Quantum Max Cut on a bipartite graph with 6 vertices and 8 edges, with weights

On 6 qubits, hᵢⱼ = (1 − SWAPᵢⱼ)/2 projects on a singlet. Bound the top eigenvalue λ of Σ w hᵢⱼ over the 8 edges:
w = 2 on 1–2, 1–4, 2–3, 2–5, 2–6, 4–5, 4–6
w = 1 on 3–4

Bounds are rounded outwards (lower ones down, upper ones up). Percentages come from the printed bounds, and the share of λ that the cut achieves is rounded down.

Any state's score bounds λ from below. A maximum cut, {1,3,5,6} | {2,4}, takes every edge, and scores 15/2 as a product state. Singlets on the matching 2–6, 4–5 leave 1/4 on the other edges, and score 4 + 11/4 = 6.75.

From above, a star of d edges has Σh ≤ (d+1)/2, so the positive parts of 2⟨h⟩ − 1 form a fractional matching. Its dual, yᵢ + yⱼ ≥ w with y = 2 on {2,4} (0 elsewhere), gives λ ≤ (15 + 4)/2 = 9.5.

Squares of Hermitian operators are nonnegative, and expand by h² = h and {hᵢⱼ, hᵢₖ} = (hᵢⱼ + hᵢₖ − hⱼₖ)/2.
  (5 − 2(h₁₂ + h₂₃ + h₂₅ + h₂₆))² = 25 − 10(h₁₂ + h₂₃ + h₂₅ + h₂₆) − 2(h₁₃ + h₁₅ + h₁₆ + h₃₅ + h₃₆ + h₅₆), weight 4
  (2 − (h₁₄ + h₄₅ + h₄₆))² = 4 − 2(h₁₄ + h₄₅ + h₄₆) − 0.5(h₁₅ + h₁₆ + h₅₆), weight 2
  (9 − 4(h₁₄ + h₄₅ + h₄₆) − 2h₃₄)² = 81 − 36(h₁₄ + h₄₅ + h₄₆) − 20h₃₄ − 4(h₁₃ + h₃₅ + h₃₆) − 8(h₁₅ + h₁₆ + h₅₆), weight 1
The weighted sum is ≥ 0, with constant 4×25 + 2×4 + 81 = 189. Dropping non-edges, each coefficient of −h should reach 20w:
  1–2, 2–5, 2–6: 4×10 = 40
  1–4, 4–5, 4–6: 2×2 + 36 = 40
  2–3: 4×10 = 40
  3–4: 20
So λ ≤ 189/20 = 9.45.

Diagonalization certifies 9.42269 ≤ λ ≤ 9.42270. Measured from the lower end, the stars are 0.82% off and these squares 0.29%. At level k of a hierarchy, a semidefinite program finds the best sum of squares of degree-k polynomials in Paulis or swaps:
  Pauli level 1 (7 moments): λ ≤ 15.0001, 59% off
  swap level 1 (19 moments): λ ≤ 9.42270, <0.001% off
  Pauli level 2 (19 moments): λ ≤ 9.42270, <0.001% off
  swap level 2 (23 moments): λ ≤ 9.42270, <0.001% off

Total spin 3 scores 0. For each lower total spin S, the top eigenvalue, and its bound from swap level 1 with ⟨hS²⟩ = S(S+1)⟨h⟩ imposed:
  S = 2, irrep [5,1], dimension 6 − 1 = 5: x/2 ≈ 5.700, where x³ − 22x² + 144x − 264 = 0; bound 5.700
  S = 1, irrep [4,2], dimension 15 − 6 = 9: x/2 ≈ 9.423, where x³ − 38x² + 448x − 1640 = 0; bound 9.423
  S = 0, irrep [3,3], dimension 20 − 15 = 5: 8; bound 8.001
Only S = 1 has a bound reaching λ.

By the printed squares alone, the cut achieves 7.5/9.45 ≥ 79.3% of λ.